Certified bond orders and charges of a 10-site piece of the triangular lattice in the extended Hubbard model

The sites, with one orbital each, lie on a triangular grid:

   1   2   3
 4   5   6   7
   8   9  10

The 19 nearest-neighbour bonds are 1–2–3, 4–5–6–7, 8–9–10, 1–4, 1–5, 2–5, 2–6, 3–6, 3–7, 4–8, 5–8, 5–9, 6–9, 6–10 and 7–10. The Hamiltonian is H = −t Σ hᵢⱼ + U Σ nᵢ↑nᵢ↓ + V Σ (nᵢ − 1)(nⱼ − 1), where hᵢⱼ = Σσ (c†ᵢσ cⱼσ + h.c.) hops along a bond. Here t = 1, U = 1 and V = 0.5 on the bonds, so energies are in units of t.

Consider the lowest state of this finite lattice model with 12 electrons and total spin S = Sᶻ = 0, or the equal mixture if there are several. We bound its expectation values of 12 local operators X, such as h₅₆, n₁, n₅↑n₅↓ and S₅·S₆. A bond's order is ⟨hᵢⱼ⟩/2.

Bounds are rounded outwards (lower ones down, upper ones up, after a tiny safety margin that can shift even round values). Ratios and percentages come from the printed numbers.

The one-electron levels are −4.116, −2.303, −1.414, −0.196, 0, 1.139, 1.303, 1.414, 2 and 2.173, so 12 free electrons close a shell below a gap of 0.164. Site by site, the frontier orbitals are (0.32, 0.25, 0.32, −0.15, −0.46, −0.46, −0.15, 0.32, 0.25, 0.32) at 1.139 and (0.25, 0, −0.25, −0.57, 0.25, −0.25, 0.57, 0.25, 0, −0.25) at 1.303. A Lanczos vector of spin 0 over 44,100 determinants shows that the lowest singlet has ⟨H⟩ ≤ −10.8744, against −10.7070 for the best determinant found, a correlation energy of 0.1674. So that singlet's ⟨X⟩ lies between the least and greatest values over all moments that obey its ceiling on ⟨H⟩, make ⟨A†B⟩ a positive semidefinite matrix, and have ⟨A†Z⟩ = 0 for Z = Σnᵢ − 12 and the total Sᶻ and S⁺. They are also invariant under spin rotations and the four permutations of the sites that preserve H. A and B run over 1, cᵢσ, nᵢ, nᵢ↑nᵢ↓, cᵢ↑cᵢ↓ and the spins Sᵢ and the families below, together with adjoints, spin-rotated images and i ↔ j.

level | added | moments | ⟨H⟩ ≥ | room under the ceiling | room/correlation energy | seconds for all X
1 | nᵢ↓cᵢ↑ on the 10 sites | 156 | −12.3908 | 1.5164 | 906% | 1.4
2 | c†c and cc on all 45 pairs (the D, Q and G conditions) | 893 | −10.9163 | 0.0419 | 25% | 54
3 | Sᶻᵢcⱼ↑ + S⁻ᵢcⱼ↓ on the 19 bonds; nᵢcⱼ↑ on the 19 bonds | 1581 | −10.9113 | 0.0369 | 22% | 140
4 | stationarity conditions, ⟨[H, A†B]⟩ = 0, true of any eigenstate, for A and B of the form cᵢ↑ or nᵢ↓cᵢ↑ | 1606 | −10.9113 | 0.0369 | 22% | 140

Each end of each interval on ⟨X⟩ has its own verified certificate.

X | free electrons | level 1 | level 2 | level 3 | level 4 | symmetry-averaged trial state
h₁₂ | 1.168 | [−0.22, 1.42] | [0.97, 1.22] | [0.996, 1.210] | [1.008, 1.170] | 1.148
h₁₄ | 0.908 | [−0.13, 1.39] | [0.78, 1.01] | [0.795, 0.995] | [0.831, 0.942] | 0.907
h₁₅ | 0.192 | [−0.28, 1.30] | [0.10, 0.38] | [0.113, 0.348] | [0.163, 0.338] | 0.176
h₂₅ | 0.402 | [−0.33, 1.01] | [0.28, 0.59] | [0.291, 0.571] | [0.376, 0.514] | 0.421
h₅₆ | 1.371 | [−1.27, 1.99] | [1.06, 1.53] | [1.090, 1.516] | [1.135, 1.421] | 1.369
h₅₆ − h₁₅ | 1.179 | [−2.05, 2.05] | [0.72, 1.37] | [0.774, 1.355] | [0.807, 1.246] | 1.193
n₁ | 1.329 | [0.88, 1.73] | [1.269, 1.420] | [1.274, 1.416] | [1.314, 1.367] | 1.349
n₅ | 1.111 | [0.31, 1.59] | [0.974, 1.159] | [0.982, 1.153] | [1.013, 1.106] | 1.080
n₁↑n₁↓ | 0.442 | [0.07, 0.79] | [0.366, 0.487] | [0.372, 0.484] | [0.396, 0.459] | 0.436
n₅↑n₅↓ | 0.309 | [0.00, 0.75] | [0.202, 0.337] | [0.208, 0.334] | [0.227, 0.313] | 0.275
S₁·S₅ | −0.003 | [−0.64, 0.64] | [−0.039, 0.039] | [−0.036, 0.036] | [−0.035, 0.035] | 0.006
S₅·S₆ | −0.176 | [−0.73, 0.73] | [−0.293, −0.101] | [−0.288, −0.109] | [−0.261, −0.124] | −0.204

Level 2 proves that ⟨h₅₆⟩ > ⟨h₁₅⟩. No level proves that the interaction lowers ⟨n₅↑n₅↓⟩ or that the interaction lowers ⟨S₅·S₆⟩, as in the trial state. Subtracting level 4's intervals of h₅₆ and h₁₅ would give [0.797, 1.258], 1.05 times as wide as bounding the difference itself. Stationarity narrows the intervals by 3% for S₁·S₅ up to 63% for n₁.

A worse trial state raises the ceiling. At level 3 the interval for h₁₅ then grows like this:

ceiling raised by | room | interval | width/√room
0 | 0.0369 | [0.113, 0.348] | 1.2
0.04 | 0.0769 | [0.081, 0.464] | 1.4
0.1 | 0.1369 | [0.047, 0.611] | 1.5
0.6 | 0.6369 | [−0.113, 1.145] | 1.6

From the first row to the third, the width goes as the room to the power 0.67.